An octomino in the magnetic field B = 2.5

■ · · ·
■ ■ ■ ■
■ ■ ■ ·

These unit squares have the origin at the picture's lower left corner. Bound the lowest eigenvalue λ₁ of the continuum (−i∇ − A)², with curl A = B and hard walls.

Bounds, including that on |A|, are rounded outwards (lower ones down, upper ones up). Percentages come from the printed bounds.

The flux is 2.5×8/2π = 3.18 quanta. Take A = B(−0.6y + 0.9, 0.4x − 0.6).

hull corner | A/B | squared
(0, 3) | (−0.9, −0.6) | 1.17
(0, 0) | (0.9, −0.6) | 1.17
(3, 0) | (0.9, 0.6) | 1.17
(4, 1) | (0.3, 1) | 1.09
(4, 2) | (−0.3, 1) | 1.09
(1, 3) | (−0.9, −0.2) | 0.85

So |A| ≤ 1.09B, and by the triangle inequality no √λₙ moves faster than 1.09 per unit of B. If the bound so carried for level n exceeds Ritz value n − 1, Lehmann–Goerisch restores tight lower bounds below n. Each step thus spends at least one level. At B = 0, where Lehmann–Goerisch starts the chain from Liu's bound on a higher level, 3.4236 ≤ λ₁ ≤ 3.4238. Each row carries one bound to the next field, checks it against the Ritz value below it, and encloses λ₁ there.

at the old B | new B | carried bound | Ritz | λ₁
λ₂₄ ≥ 48.93 | 0.08 | (√48.93 − 0.0872)² ≥ 47.71 | λ₂₃ ≤ 45.62 | 3.424 to 3.425
λ₂₂ ≥ 44.48 | 0.1 | (√44.48 − 0.0218)² ≥ 44.18 | λ₂₁ ≤ 43.44 | 3.424 to 3.425
λ₂₁ ≥ 42.58 | 0.12 | (√42.58 − 0.0218)² ≥ 42.29 | λ₂₀ ≤ 41.60 | 3.424 to 3.426
λ₁₉ ≥ 40.79 | 0.2 | (√40.79 − 0.0872)² ≥ 39.68 | λ₁₈ ≤ 38.85 | 3.427 to 3.428
λ₁₈ ≥ 38.46 | 0.24 | (√38.46 − 0.0436)² ≥ 37.92 | λ₁₇ ≤ 37.16 | 3.428 to 3.430
λ₁₇ ≥ 36.78 | 0.36 | (√36.78 − 0.1308)² ≥ 35.21 | λ₁₆ ≤ 34.62 | 3.435 to 3.436
λ₁₆ ≥ 34.36 | 0.4 | (√34.36 − 0.0436)² ≥ 33.85 | λ₁₅ ≤ 33.25 | 3.438 to 3.439
λ₁₅ ≥ 33.00 | 0.6 | (√33.00 − 0.218)² ≥ 30.54 | λ₁₄ ≤ 30.16 | 3.456 to 3.457
λ₁₄ ≥ 29.91 | 0.72 | (√29.91 − 0.1308)² ≥ 28.49 | λ₁₃ ≤ 28.05 | 3.471 to 3.472
λ₁₃ ≥ 27.88 | 0.88 | (√27.88 − 0.1744)² ≥ 26.06 | λ₁₂ ≤ 25.73 | 3.494 to 3.495
λ₁₂ ≥ 25.53 | 0.94 | (√25.53 − 0.0654)² ≥ 24.87 | λ₁₁ ≤ 24.69 | 3.504 to 3.505
λ₁₁ ≥ 24.50 | 1.04 | (√24.50 − 0.109)² ≥ 23.43 | λ₁₀ ≤ 23.03 | 3.522 to 3.523
λ₁₀ ≥ 22.92 | 1.2 | (√22.92 − 0.1744)² ≥ 21.28 | λ₉ ≤ 21.11 | 3.555 to 3.556
λ₉ ≥ 21.03 | 1.5 | (√21.03 − 0.327)² ≥ 18.13 | λ₈ ≤ 17.98 | 3.628 to 3.629
λ₈ ≥ 17.93 | 1.66 | (√17.93 − 0.1744)² ≥ 16.48 | λ₇ ≤ 16.37 | 3.674 to 3.675
λ₇ ≥ 16.31 | 1.84 | (√16.31 − 0.1962)² ≥ 14.76 | λ₆ ≤ 14.57 | 3.730 to 3.732
λ₆ ≥ 14.53 | 2.06 | (√14.53 − 0.2398)² ≥ 12.75 | λ₅ ≤ 12.69 | 3.807 to 3.808
λ₅ ≥ 12.59 | 2.2 | (√12.59 − 0.1526)² ≥ 11.53 | λ₄ ≤ 11.44 | 3.860 to 3.861
λ₄ ≥ 11.34 | 2.46 | (√11.34 − 0.2834)² ≥ 9.511 | λ₃ ≤ 9.302 | 3.967 to 3.968
λ₃ ≥ 9.260 | 2.5 | (√9.260 − 0.0436)² ≥ 8.996 | λ₂ ≤ 6.171 | 3.98451 to 3.98476

After 20 steps with 946 quintic functions (7.4 s), 3.98451 ≤ λ₁ ≤ 3.98476, a width of 0.045% of the magnetic shift, which is about 3.98476 − 3.4236 = 0.56116. Also 6.168 ≤ λ₂ ≤ 6.171. The Landau bound λ₁ ≥ B reaches 63% of λ₁, and the diamagnetic bound, which is the field-free 3.4236, reaches 86%. Uncertified, the field-free state has the position covariance C ≈ [0.331, −0.006; −0.006, 0.140], so its shift B² det C/tr C ≈ 0.614 in the best linear gauge is 1.09 times the true one.